Building a superpotential for a potential that changes its power, one function at a time

In the continuum in three dimensions, H = −∇² + V(r) (ħ = 1, mass ½), with V(r) = 0.5r²/(1 + r). Bound the lowest level E with ℓ = 0 and with ℓ = 1 by factorizing H. Errors are relative to the kinetic energy.

Bounds are rounded outwards (lower ones down, upper ones up). Errors come from the printed numbers, unless stated otherwise.

For ℓ = 0 and any φ(r), let A = d/dr − 1/r + φ. On reduced radial functions H = A†A + L, where L = V + φ′ + 2φ/r − φ², so E ≥ inf L (Barta), as A†A ≥ 0. If the solution of Au = 0 has a finite norm and energy, it gives the upper bound ⟨L⟩. Maximizing inf L is a convex problem. Of 32 candidate terms, each step adds the one that does best and can be rounded and proved in interval arithmetic, with near ties going to the shorter formula. A few of the others, picked by rank, are compared with it, using unrounded and uncertified optima. The tables give each step's bounds, L at a few radii, and the time to round and prove the lower bound. Errors are measured from the middle of the node count's interval.

1. Alone, r/(25 + r²) leaves an error of 9.5%. Using r e^(−0.04r²) instead would make it 1.4 times as large, and using r e^(−0.2r) instead would make it 1.6 times as large. With φ = 9.3r/(25 + r²), L = 0.5r²/(1 + r) + 27.9/(25 + r²) − 105.09r²/(25 + r²)² ≥ 1.112, tightest at r ≈ 0 and 2.6. Here u = r (25 + r²)^(−4.65).
2. Adding r e^(−0.04r²) removes 42% of the error. That gain would be 48% as large with e^(−2r), 43% with √(1 + r) and 37% with r/√(0.25 + r²). With φ = 21.7r/(25 + r²) − 0.49r e^(−0.04r²), L = 0.5r²/(1 + r) − 1.47e^(−0.04r²) + 0.0392r²e^(−0.04r²) − 0.2401r²e^(−0.08r²) + 65.1/(25 + r²) + 21.266r²e^(−0.04r²)/(25 + r²) − 514.29r²/(25 + r²)² ≥ 1.13, tightest at r ≈ 2.8. Here u = r (25 + r²)^(−10.85) exp(−6.125e^(−0.04r²)).
3. Adding r e^(−r²) removes 60% of the error. That gain would be 99% as large with r e^(−2r), 91% with √(1 + r) and 87% with r/√(0.25 + r²). With φ = 22r/(25 + r²) − 0.517r e^(−0.04r²) + 0.02r e^(−r²), φ′ = −22(5 + r)(r − 5)/(25 + r²)² + 0.02068(2r² − 25)e^(−0.04r²) + 0.02(1 − 2r²)e^(−r²) and L ≥ 1.145, tightest at r ≈ 2.1.
4. Adding r/√(25 + r²) removes 74% of the error. That gain would be 82% as large with r e^(−0.25r²). With φ = 14r/(25 + r²) − 0.342r e^(−0.04r²) + 0.027r e^(−r²) + 0.6993r/√(25 + r²), φ′ = −14(5 + r)(r − 5)/(25 + r²)² + 0.01368(2r² − 25)e^(−0.04r²) + 0.027(1 − 2r²)e^(−r²) + 17.4825/(25 + r²)^(3/2) and L ≥ 1.1525, tightest at r ≈ 1.2 and 2.8.
5. Adding r/√(1 + r²) removes 92% of the error. That gain would be 91% as large with r e^(−0.2r). With φ = 2.8r/(25 + r²) − 0.137r e^(−0.04r²) − 0.0064r e^(−r²) + 1.6196r/√(25 + r²) + 0.09246r/√(1 + r²), φ′ = −2.8(5 + r)(r − 5)/(25 + r²)² + 0.00548(2r² − 25)e^(−0.04r²) + 0.0064(2r² − 1)e^(−r²) + 40.49/(25 + r²)^(3/2) + 0.09246/(1 + r²)^(3/2) and L ≥ 1.15492, tightest at r ≈ 0, 1.1, 2.2 and 4.0.

A validated node count gives 1.155116949 < E < 1.155116950, with a kinetic energy near 0.455.
step | lower | error | upper | error | L(0.3) | L(1.1) | L(1.9) | L(3) | L(5) | time
1 | 1.112 | 9.5% | 1.1616 | 1.4% | 1.132 | 1.167 | 1.134 | 1.127 | 1.590 | 10 ms
2 | 1.13 | 5.5% | 1.15529 | 0.038% | 1.149 | 1.182 | 1.153 | 1.132 | 1.161 | 30 ms
3 | 1.145 | 2.2% | 1.15530 | 0.040% | 1.156 | 1.152 | 1.145 | 1.163 | 1.213 | 50 ms
4 | 1.1525 | 0.58% | 1.1551195 | 0.00056% | 1.1595 | 1.1526 | 1.1562 | 1.1531 | 1.1635 | 80 ms
5 | 1.15492 | 0.043% | 1.15511744 | 0.00011% | 1.15773 | 1.15493 | 1.15496 | 1.15500 | 1.15708 | 0.2 s

Refitting without one term multiplies the final unrounded error by 2.2 (r/(25 + r²)), 4.4 (r e^(−0.04r²)), 2.7 (r e^(−r²)), 22 (r/√(25 + r²)) and 13 (r/√(1 + r²)).

For ℓ = 1, L = V + φ′ + 4φ/r − φ².

1. Alone, r e^(−0.1r) leaves an error of 3.0%. Using r/√(25 + r²) instead would make it 3.2 times as large, and using r/(25 + r²) instead would make it 4.1 times as large. With φ = 0.37r e^(−0.1r), L = 1.85e^(−0.1r) − 0.037r e^(−0.1r) − 0.1369r²e^(−0.2r) + 0.5r²/(1 + r) ≥ 1.736, tightest at r ≈ 3.1.
2. Adding r e^(−0.04r²) removes 94% of the error. That gain would be 92% as large with r/(25 + r²). With φ = 0.435r e^(−0.1r) − 0.06516r e^(−0.04r²), L = 2.175e^(−0.1r) − 0.0435r e^(−0.1r) − 0.189225r²e^(−0.2r) + 0.5r²/(1 + r) − 0.3258e^(−0.04r²) + 0.0052128r²e^(−0.04r²) + 0.0566892r²e^(−0.02r(5 + 2r)) − 0.0042458256r²e^(−0.08r²) ≥ 1.7548, tightest at r ≈ 2.0 and 4.0.
3. Adding r e^(−r²) removes 16% of the error. That gain would be 64% as large with r/(25 + r²). With φ = 0.435r e^(−0.1r) − 0.06528r e^(−0.04r²) − 0.006r e^(−r²), φ′ = 0.0435(10 − r)e^(−0.1r) + 0.0026112(2r² − 25)e^(−0.04r²) + 0.006(2r² − 1)e^(−r²) and L ≥ 1.755, tightest at r ≈ 0.82, 2.2 and 4.0.

A validated node count gives 1.75607 < E < 1.75608, with a kinetic energy near 0.674.
step | lower | error | upper | error | L(0.8) | L(1.9) | L(2.8) | L(3.9) | L(6) | time
1 | 1.736 | 3.0% | u ∉ L² | – | 1.784 | 1.756 | 1.738 | 1.752 | 1.980 | 10 ms
2 | 1.7548 | 0.19% | u ∉ L² | – | 1.7660 | 1.7548 | 1.7554 | 1.7549 | 1.7941 | 40 ms
3 | 1.755 | 0.16% | u ∉ L² | – | 1.7550 | 1.7553 | 1.7555 | 1.7551 | 1.7945 | 80 ms

At step 3 the dual optimum (uncertified), the lowest-energy distribution that these terms can't rule out, puts probabilities 0.024, 0.580 and 0.396 at r ≈ 0.834, 2.17 and 4.07. Its ⟨r⟩ ≈ 2.89 and ⟨V⟩ ≈ 1.08 compare with the true 2.89 and 1.08.